Effective mass along ∇x from the ground state's density, in a face-centred cubic lattice with space group Fd3̄c

In the infinite continuum, H = −∇² + (∇²√ρ)/√ρ has ground state √ρ, where

ρ = 1 − 0.2 C₁ − 0.06 C₂
C₁ = cos(2x + 2y) − cos(2x − 2y) + cyclic
C₂ = cos(5x + 3y + z) + cos(5x + 3y − z) − cos(5x − 3y + z) + cos(5x − 3y − z) − cos(5x + y + 3z) + cos(5x + y − 3z) − cos(5x − y + 3z) − cos(5x − y − 3z) + cyclic

For small k along ∇x the lowest band is φ|k|². Bound φ = m/m*, which is also a mean-field condensate's superfluid fraction at this density. “+ cyclic” adds the two images, under x → y → z → x, of all the terms before it in its sum.

Bounds and percentage ranges are rounded outwards (lower limits down, upper ones up). Percentages come from the printed numbers.

For periodic u, the state √ρ exp(iκ(x + u)) has energy κ²J, where J = ⟨ρ|∇(x + u)|²⟩ is a mean over the cell. The best u is exact to order κ², so φ = min J. Subdividing the cell proves 0.06 ≤ ρ ≤ 2.21, so φ ≥ 0.06. By Cauchy–Schwarz, any conserved current also gives a lower bound. A uniform one gives φ ≥ 1/⟨1/ρ⟩ ≥ 0.76, and straight streamlines (Leggett) the mean of each line's harmonic mean, φ ≥ 0.80. At fixed x, ρ averages to 1, so no u(x) improves on φ ≤ 1.

Any u has a residual r = ∇·ρ∇(x + u), and correcting it would lower J by exactly ⟨r (−∇·ρ∇)⁻¹ r⟩. Replacing ρ there by its extremes puts the minimum between J − R/0.06 and J − R/2.21, where R = ⟨r (−∇²)⁻¹ r⟩. These 18 waves are needed, with −∇²f = tf:

wave | t | mean square
f₁ = cos 2x sin 2y + cos 2x sin 2z | 8 | 1/2
f₂ = sin(5x + 3y) cos z − cos(5x − 3y) sin z − cos(5x + y) sin 3z − sin(5x − y) cos 3z | 35 | 1
f₃ = sin(3x + 5y) cos z + cos(3x − 5y) sin z − sin(3x + y) cos 5z − cos(3x − y) sin 5z | 35 | 1
f₄ = cos(x + 5y) sin 3z + sin(x − 5y) cos 3z − sin(x + 3y) cos 5z + cos(x − 3y) sin 5z | 35 | 1
f₅ = sin(x + 3y) cos z − cos(x − 3y) sin z − cos(x + y) sin 3z − sin(x − y) cos 3z | 11 | 1
f₆ = sin 4x | 16 | 1/2
f₇ = cos(3x + 3y) sin z + sin(3x − 3y) cos z − sin(3x + y) cos 3z + cos(3x − y) sin 3z | 19 | 1
f₈ = sin 4x sin 2y sin 2z | 24 | 1/8
f₉ = cos 2x cos 4y sin 2z + cos 2x sin 2y cos 4z | 24 | 1/4
f₁₀ = sin 4x cos 4y + sin 4x cos 4z | 32 | 1/2
f₁₁ = cos(5x + 5y) sin z − sin(5x − 5y) cos z − cos(5x + y) sin 5z + sin(5x − y) cos 5z | 51 | 1
f₁₂ = sin(x + 7y) cos z − cos(x − 7y) sin z − cos(x + y) sin 7z − sin(x − y) cos 7z | 51 | 1
f₁₃ = cos(7x + 3y) sin z + sin(7x − 3y) cos z − sin(7x + y) cos 3z + cos(7x − y) sin 3z | 59 | 1
f₁₄ = cos(5x + 5y) sin 3z + sin(5x − 5y) cos 3z − sin(5x + 3y) cos 5z + cos(5x − 3y) sin 5z | 59 | 1
f₁₅ = sin(x + 7y) cos 3z + cos(x − 7y) sin 3z − sin(x + 3y) cos 7z − cos(x − 3y) sin 7z | 59 | 1
f₁₆ = cos(3x + 7y) sin 3z − sin(3x − 7y) cos 3z − cos(3x + 3y) sin 7z + sin(3x − 3y) cos 7z | 67 | 1
f₁₇ = sin(7x + 5y) cos z + cos(7x − 5y) sin z − sin(7x + y) cos 5z − cos(7x − y) sin 5z | 75 | 1
f₁₈ = sin(5x + 7y) cos z − cos(5x − 7y) sin z − cos(5x + y) sin 7z − sin(5x − y) cos 7z | 75 | 1

∇x·∇C₁ = −4 f₁ and ∇x·∇C₂ = −10 f₂ + 6 f₃ − 2 f₄. So u = 0 has r = 0.8 f₁ + 0.6 f₂ − 0.36 f₃ + 0.12 f₄ and R = 0.8²×(1/2)/8 + 0.6²×1/35 + 0.36²×1/35 + 0.12²×1/35 ≈ 0.05440, giving 0.093 ≤ φ ≤ 0.976, which gains nothing from below. Next vary u in f₁.

−∇·(C₁∇f₁) = −4 f₁ − 8 f₆ − 24 f₈ + 12 f₉ + 8 f₁₀
−∇·(C₂∇f₁) = 2 f₂ − 2 f₄ − 4 f₅ − 2 f₇ − 6 f₁₁ − 6 f₁₂ + 8 f₁₃ − 8 f₁₄ + 8 f₁₅ + 10 f₁₆ + 12 f₁₇ − 12 f₁₈

With coefficient c₁, J = 1 − 0.8 c₁ + 4.4 c₁². Near its minimum, u = 0.091 f₁ has J ≈ 0.964 and
r = −0.0008 f₁ + 0.61092 f₂ − 0.36 f₃ + 0.10908 f₄ − 0.02184 f₅ − 0.1456 f₆ − 0.01092 f₇ − 0.4368 f₈ + 0.2184 f₉ + 0.1456 f₁₀ − 0.03276 f₁₁ − 0.03276 f₁₂ + 0.04368 f₁₃ − 0.04368 f₁₄ + 0.04368 f₁₅ + 0.0546 f₁₆ + 0.06552 f₁₇ − 0.06552 f₁₈.
Then R ≈ 0.0175 (its largest parts being 61% from f₂, 21% from f₃ and 5.7% from f₈), so 0.67 ≤ φ ≤ 0.96. The best u has the symmetry of ∇x·∇ρ, and all such waves up to a cutoff give:

symmetrized waves in u | J ≤ | φ ≥ | φ ≤ | width/(1 − φ) | time
13 with t ≤ 35 | 0.944 | 0.909 | 0.943 | 57% | 1 ms
31 with t ≤ 59 | 0.944 | 0.917 | 0.943 | 44% | 1 ms
69 with t ≤ 104 | 0.942 | 0.930 | 0.942 | 20% | 6 ms
158 with t ≤ 179 | 0.9409 | 0.9384 | 0.9409 | 4.2% | 8 ms
348 with t ≤ 304 | 0.94068 | 0.94012 | 0.94066 | 0.91% | 16 ms

So 1.06308 ≤ m*/m ≤ 1.06370. The table's percentages take 1 − φ as 0.05934. Second order in ρ − 1 gives 1 − 0.05440, which is provably too high, by 8.3% to 9.2% of 1 − φ.

Changing the modulation gives:

ρ | second order | certified φ
1 − 0.1 C₁ − 0.03 C₂ | 0.9864 | [0.9862, 0.9863]
1 + 0.1 C₁ + 0.03 C₂ | 0.9864 | [0.9858, 0.9859]
1 − 0.06 C₂ | 0.9856 | [0.9850, 0.9851]
1 − 0.2 C₁ | 0.9600 | [0.9614, 0.9615]